LiH₆⁸⁺ as a centred hexagon: a lower bound from the local energy, built term by term

An electron moves around these fixed nuclei, with positions (x, y, z) in bohr:
  1: charge 3 at (0, 0, 0)
  2: charge 1 at (1.4, 0, 0)
  3: charge 1 at (0.7, 1.21, 0)
  4: charge 1 at (−0.7, 1.21, 0)
  5: charge 1 at (−1.4, 0, 0)
  6: charge 1 at (−0.7, −1.21, 0)
  7: charge 1 at (0.7, −1.21, 0)
E is the ground-state energy. In atomic units, without the constant repulsion between the nuclei, H = −∇²/2 + V, where V is the sum over the nuclei of −(charge)/(distance from the nucleus). Write Δ for ∇².
A variational calculation with many Gaussians gives E ≈ −8.796 (computed). The task is to prove a lower bound without a basis set.

Terms that are alike share a coefficient, and are written as sums:
  Σ is over all the nuclei
  Σ_A is over nucleus 1
  Σ_B is over nuclei 2, 3, 4, 5, 6 and 7
  Σ_K is over the pairs (1, 2), (1, 3), (1, 4), (1, 5), (1, 6) and (1, 7), 1.4 apart
  Σ_L is over the pairs (2, 3), (2, 7), (3, 4), (4, 5), (5, 6) and (6, 7), 1.4 apart
  Σ_T is over the triples (1, 2, 3), (1, 2, 7), (1, 3, 4), (1, 4, 5), (1, 5, 6) and (1, 6, 7)
Inside a sum, a, b and d are the electron's distances from the first, second and third nucleus. So |∇a| = 1 and Δa = 2/a, and c = ∇a·∇b is the cosine of the angle between the directions to the two nuclei. Also r² = x² + y² + z².

The local energy of φ = exp(−S) is
  W = Hφ/φ = V + ΔS/2 − |∇S|²/2.
For any state ψ, integration by parts gives ⟨ψ|H − W|ψ⟩ = ∫|∇ψ − ψ∇φ/φ|²/2 ≥ 0, so E ≥ inf W (Barta's inequality). Here S must be finite inside the region. It may have cusps, but no kink across a surface, which would add a delta function to W. W is concave in the coefficients of S, so optimizing them is a convex problem with one constraint for each configuration, and only a few constraints are active. Adding a multiple of f to S changes W at the rate Δf/2 − ∇S·∇f. It can raise the best bound by at most its coefficient times the sum of these rates, weighted by the active constraints' Lagrange multipliers. Limits are for ε → 0⁺. Where W diverges, the constraint is that its leading coefficient is not negative, and the rates are those of that coefficient. The rates use the printed coefficients. Multipliers and optimized values are only computed. The multipliers add up to 1, apart from those where W diverges, and negligible ones are left out. “Proved” means that W ≥ the bound was verified for all configurations by interval arithmetic on boxes, with 1/r as a coordinate far away, and with each pole bounded through its coefficient. Proved bounds are rounded down, and the gaps and their percentages come from the bounds and E as printed.

Start with S = α Σ_A(a) + β Σ_B(a), a product of orbitals on all the nuclei. W's poles at the nuclei must not be negative, so α ≥ 3 and β ≥ 1. But far away all the ∇a are parallel, so |∇S|² tends to at least 81, and the best bound is only −81/2. S needs each cusp only near its own nucleus.

Each new term comes from a scan of simple ones, with additive constants sized from the variational calculation. Every candidate in turn is added, with all the coefficients roughly optimized, and one is picked by how close its bound comes to the computed E, with a penalty for a long formula. The other candidates shown are sampled afterwards, favouring those that gain, but leaving out any that beat it or nearly tie. Pairs of the candidates shown are tried too, though some may be skipped. A pair is kept only if it looks clearly better than those tried that include the term picked and have no tiny coefficient. The search also tries dropping a term that it added earlier, or changing any additive constant in it. These tries are reported only when they are adopted.

Round 1. About 130 candidates are tried for a term γf, including these:
  f = Σ_A(a²/(1 + a)), Δf = Σ_A(6/(1 + a) − 6a/(1 + a)² + 2a²/(1 + a)³).
  f = Σ_L((a − b)²), Δf = Σ_L(12 − 4a/b − 4b/a − 4c).
  f = Σ_L(ln(a + b)), Δf = Σ_L(2/(a(a + b)) + 2/(b(a + b)) − 2(1 + c)/(a + b)²).
  f = ln(2 Σ_A(exp(−3a)) + Σ_B(exp(−3a))).
  f = Σ_K(1/(a² + b²)), Δf = Σ_K(−12/(a² + b²)² + 8a²/(a² + b²)³ + 8b²/(a² + b²)³ + 16abc/(a² + b²)³).
With all the coefficients optimized again:
  f | best γ | bound
  Σ_A(a²/(1 + a)) | −5.9 | −11.59
  Σ_L((a − b)²) | −0.17 | −9.62
  Σ_L(ln(a + b)) | 1.6 | −10.48
  ln(2 Σ_A(exp(−3a)) + Σ_B(exp(−3a))) | −0.32 | −8.98
  Σ_K(1/(a² + b²)) | no gain (meaning under about 1% of what is left to gain)
Keep ln(2 Σ_A(exp(−3a)) + Σ_B(exp(−3a))), so that S = α Σ_A(a) + β Σ_B(a) + γ ln(2 Σ_A(exp(−3a)) + Σ_B(exp(−3a))).
With γ = −0.324, β = 0.09 and α = 2.071, E ≥ −8.987 is proved, which leaves a gap of 0.19 to the computed E.
At the optimum, the active constraints are:
  (1) (0, 0.49, 0.28), 0.56 from nucleus 1: multiplier 1
  (2) (ε, 0, 0), on nucleus 1: εW → α − 2.87γ − 3 (to three digits), multiplier 1.1
  (3) (0.7 + ε, 1.21, 0), on nucleus 3: εW → β − 2.83γ − 1 (to three digits), multiplier 0.18

Round 2. About 130 candidates are tried for a term δf, including these:
  f = Σ_K(ln(a + b)), Δf = Σ_K(2/(a(a + b)) + 2/(b(a + b)) − 2(1 + c)/(a + b)²).
  f = ln(Σ(1/(0.3 + a²))), for which, with m for the sum, ∇m = Σ((−2a/(0.3 + a²)²)∇a), Δm = Σ(8a²/(0.3 + a²)³ − 6/(0.3 + a²)²) and Δf = Δm/m − |∇m|²/m².
  f = ln(30 Σ_A(exp(−3a)) + Σ_B(exp(−3a))).
  f = ln(Σ(exp(−4a))), for which, with m for the sum, ∇m = Σ((−4 exp(−4a))∇a), Δm = Σ((16 − 8/a) exp(−4a)) and Δf = Δm/m − |∇m|²/m².
  f = Σ_K(1/(a² + b²)).
  f = ln(Σ(exp(−2.5a))), for which, with m for the sum, ∇m = Σ((−2.5 exp(−2.5a))∇a), Δm = Σ((6.25 − 5/a) exp(−2.5a)) and Δf = Δm/m − |∇m|²/m².
With all the coefficients optimized again:
  f | rates at (1), (2), (3) | weighted sum | best δ | bound
  Σ_K(ln(a + b)) | −4.3, 4.3, 0.72 | 0.56 | 0.035 | −8.972
  ln(Σ(1/(0.3 + a²))) | 1.2, 0, 0 | 1.2 | 0.074 | −8.925
  ln(30 Σ_A(exp(−3a)) + Σ_B(exp(−3a))) | 3.44, −2.99, −2.02 | −0.21 | −0.17 | −8.955
  ln(Σ(exp(−4a))) | 5.9, −3.9, −4.0 | 0.89 | 0.15 | −8.909
  Σ_K(1/(a² + b²)) | 0.40, 0, 0 | 0.4 | no gain
  ln(Σ(exp(−2.5a))) | 2.4, −2.1, −2.3 | −0.32 | −0.072 | −8.971
Keep ln(Σ(exp(−4a))), so that S = α Σ_A(a) + β Σ_B(a) + γ ln(2 Σ_A(exp(−3a)) + Σ_B(exp(−3a))) + δ ln(Σ(exp(−4a))).
With δ = 0.15, γ = −0.54, β = 0.07 and α = 2.04, E ≥ −8.911 is proved, which leaves a gap of 0.12.
At the optimum, the active constraints are:
  (1) (0.01, 0.17, 0.34), 0.38 from nucleus 1: multiplier 1
  (2) (ε, 0, 0), on nucleus 1: εW → α − 2.87γ − 3.91δ − 3 (to three digits), multiplier 0.39
  (3) (0.7 + ε, 1.21, 0), on nucleus 3: εW → β − 2.83γ − 3.96δ − 1 (to three digits), multiplier 0.23

Round 3. About 120 candidates are tried for a term ηf, including these:
  f = Σ_L(ln(a² + b²)), Δf = Σ_L(12/(a² + b²) − 4a²/(a² + b²)² − 4b²/(a² + b²)² − 8abc/(a² + b²)²).
  f = z²/(0.5 + r²), Δf = 2/(0.5 + r²) − 14z²/(0.5 + r²)² + 8r²z²/(0.5 + r²)³.
  f = Σ_K((a − b)³), Δf = Σ_K(−6a²/b + 30a + 6b²/a − 30b − 12ac + 12bc).
  f = Σ_T(abd/(a + b + d)²).
  f = Σ_L(ln(a + b)).
With all the coefficients optimized again:
  f | rates at (1), (2), (3) | weighted sum | best η | bound
  Σ_L(ln(a² + b²)) | −1.5, 0, 0 | −1.5 | −0.038 | −8.871
  z²/(0.5 + r²) | −2.4, 0, 0 | −2.4 | −0.030 | −8.865
  Σ_K((a − b)³) | −32, 35, −5.9 | −20 | −0.0012 | −8.893
  Σ_T(abd/(a + b + d)²) | −0.97, 1.5, 0.50 | −0.27 | −0.052 | −8.899
  Σ_L(ln(a + b)) | −1.0, 0, 1.4 | −0.68 | −0.057 | −8.880
Keep z²/(0.5 + r²), so that S = α Σ_A(a) + β Σ_B(a) + γ ln(2 Σ_A(exp(−3a)) + Σ_B(exp(−3a))) + δ ln(Σ(exp(−4a))) + ηz²/(0.5 + r²).
With η = −0.03, δ = 0.184, γ = −0.594, β = 0.099 and α = 2.016, E ≥ −8.865 is proved, which leaves a gap of 0.069.
At the optimum, the active constraints are:
  (1) (0, 0.34, 0.22), 0.40 from nucleus 1: multiplier 0.78
  (2) (0.38, 0.66, 0.37), 0.74 from nucleus 3: multiplier 0.19
  (3) (0.82, 1.42, 0), 0.24 from nucleus 3: multiplier 0.03
  (4) (ε, 0, 0), on nucleus 1: εW → α − 2.87γ − 3.91δ − 3 (to three digits), multiplier 0.77

Round 4. About 120 candidates are tried for a term ζf, including these:
  f = ln(30 Σ_A(exp(−3a)) + Σ_B(exp(−3a))).
  f = Σ_K((a − b)⁴), Δf = Σ_K(8(a − b)³/a − 8(a − b)³/b + 24(1 − c)(a − b)²).
  f = Σ_L(ln(0.5 + ab)), Δf = Σ_L(2a/(b(0.5 + ab)) + 2b/(a(0.5 + ab)) + 2c/(0.5 + ab) − a²/(0.5 + ab)² − b²/(0.5 + ab)² − 2abc/(0.5 + ab)²).
  f = ln(0.5 Σ_A(exp(−6a)) + Σ_B(exp(−6a))).
  f = 1/(0.2 + r²), Δf = 8r²/(0.2 + r²)³ − 6/(0.2 + r²)².
With all the coefficients optimized again:
  f | rates at (1), (2), (3), (4) | weighted sum | best ζ | bound
  ln(30 Σ_A(exp(−3a)) + Σ_B(exp(−3a))) | 1.58, 4.90, 1.68, −2.99 | −0.089 | −0.038 | −8.862
  Σ_K((a − b)⁴) | 35, 7.6, −38, −66 | −23 | −0.00030 | −8.861
  Σ_L(ln(0.5 + ab)) | 0.70, −1.1, −9.3, 0 | 0.058 | no gain
  ln(0.5 Σ_A(exp(−6a)) + Σ_B(exp(−6a))) | 4.9, −0.29, −3.6, −6.0 | −0.96 | −0.018 | −8.850
  1/(0.2 + r²) | 9.2, 5.8, 1.5, 0 | 8.3 | 0.0018 | −8.852
Some of their pairs, including the one that looked best, as ζf + κg:
  f | g | best ζ, κ | bound
  ln(30 Σ_A(exp(−3a)) + Σ_B(exp(−3a))) | 1/(0.2 + r²) | −0.057, 0.0025 | −8.843
  ln(30 Σ_A(exp(−3a)) + Σ_B(exp(−3a))) | Σ_K((a − b)⁴) | −0.13, −0.00093 | −8.834
  Σ_K((a − b)⁴) | Σ_L(ln(0.5 + ab)) | −0.00065, −0.026 | −8.855
  Σ_L(ln(0.5 + ab)) | ln(0.5 Σ_A(exp(−6a)) + Σ_B(exp(−6a))) | 0.022, −0.024 | −8.845
Keep ln(30 Σ_A(exp(−3a)) + Σ_B(exp(−3a))) and Σ_K((a − b)⁴), so that S = α Σ_A(a) + β Σ_B(a) + γ ln(2 Σ_A(exp(−3a)) + Σ_B(exp(−3a))) + δ ln(Σ(exp(−4a))) + ηz²/(0.5 + r²) + ζ ln(30 Σ_A(exp(−3a)) + Σ_B(exp(−3a))) + κ Σ_K((a − b)⁴).
With κ = −0.0009, ζ = −0.12, η = −0.034, δ = 0.1, γ = −0.38, β = 0.1098 and α = 1.888, E ≥ −8.835 is proved, which leaves a gap of 0.039.
At the optimum, the active constraints are:
  (1) (0.25, 0.65, 0.37), 0.79 from nucleus 1: multiplier 0.392
  (2) (0, 0.41, 0.19), 0.45 from nucleus 1: multiplier 0.34
  (3) (0, 0, 0.154), 0.15 from nucleus 1: multiplier 0.26
  (4) (0.81, 1.4, 0), 0.22 from nucleus 3: multiplier 0.008

Round 5. About 90 candidates are tried for a term νf, including these:
  f = Σ_K((a − b)³).
  f = Σ_K((a − b)²), Δf = Σ_K(12 − 4a/b − 4b/a − 4c).
  f = Σ_L(1/(a + b)), Δf = Σ_L(−2/(a(a + b)²) − 2/(b(a + b)²) + 4(1 + c)/(a + b)³).
  f = Σ_L((a − b)²).
With all the coefficients optimized again:
  f | rates at (1), (2), (3), (4) | weighted sum | best ν | bound
  Σ_K((a − b)³) | −8.48, −20.5, 47.1, −23.4 | 1.8 | 0.0089 | −8.820
  Σ_K((a − b)²) | 10, 14, −36, −9.7 | −0.76 | −0.031 | −8.811
  Σ_L(1/(a + b)) | 0.13, −0.31, 0.24, 2.5 | 0.028 | 0.057 | −8.832
  Σ_L((a − b)²) | −4.0, −0.66, 5.9, −17 | −0.39 | −0.063 | −8.820
Keep Σ_K((a − b)²), so that S = α Σ_A(a) + β Σ_B(a) + γ ln(2 Σ_A(exp(−3a)) + Σ_B(exp(−3a))) + δ ln(Σ(exp(−4a))) + ηz²/(0.5 + r²) + ζ ln(30 Σ_A(exp(−3a)) + Σ_B(exp(−3a))) + κ Σ_K((a − b)⁴) + ν Σ_K((a − b)²).
With ν = −0.03, κ = 0.0014, ζ = −0.32, η = −0.035, δ = 0.013, γ = −0.065, β = 0.1796 and α = 1.4965, E ≥ −8.8118 is proved, which leaves a gap of 0.016.

In all, S = 1.4965 Σ_A(a) + 0.1796 Σ_B(a) − 0.065 ln(2 Σ_A(exp(−3a)) + Σ_B(exp(−3a))) + 0.013 ln(Σ(exp(−4a))) − 0.035z²/(0.5 + r²) − 0.32 ln(30 Σ_A(exp(−3a)) + Σ_B(exp(−3a))) + 0.0014 Σ_K((a − b)⁴) − 0.03 Σ_K((a − b)²)
gives E ≥ −8.8118. The gap is 0.18% of the binding energy, −E.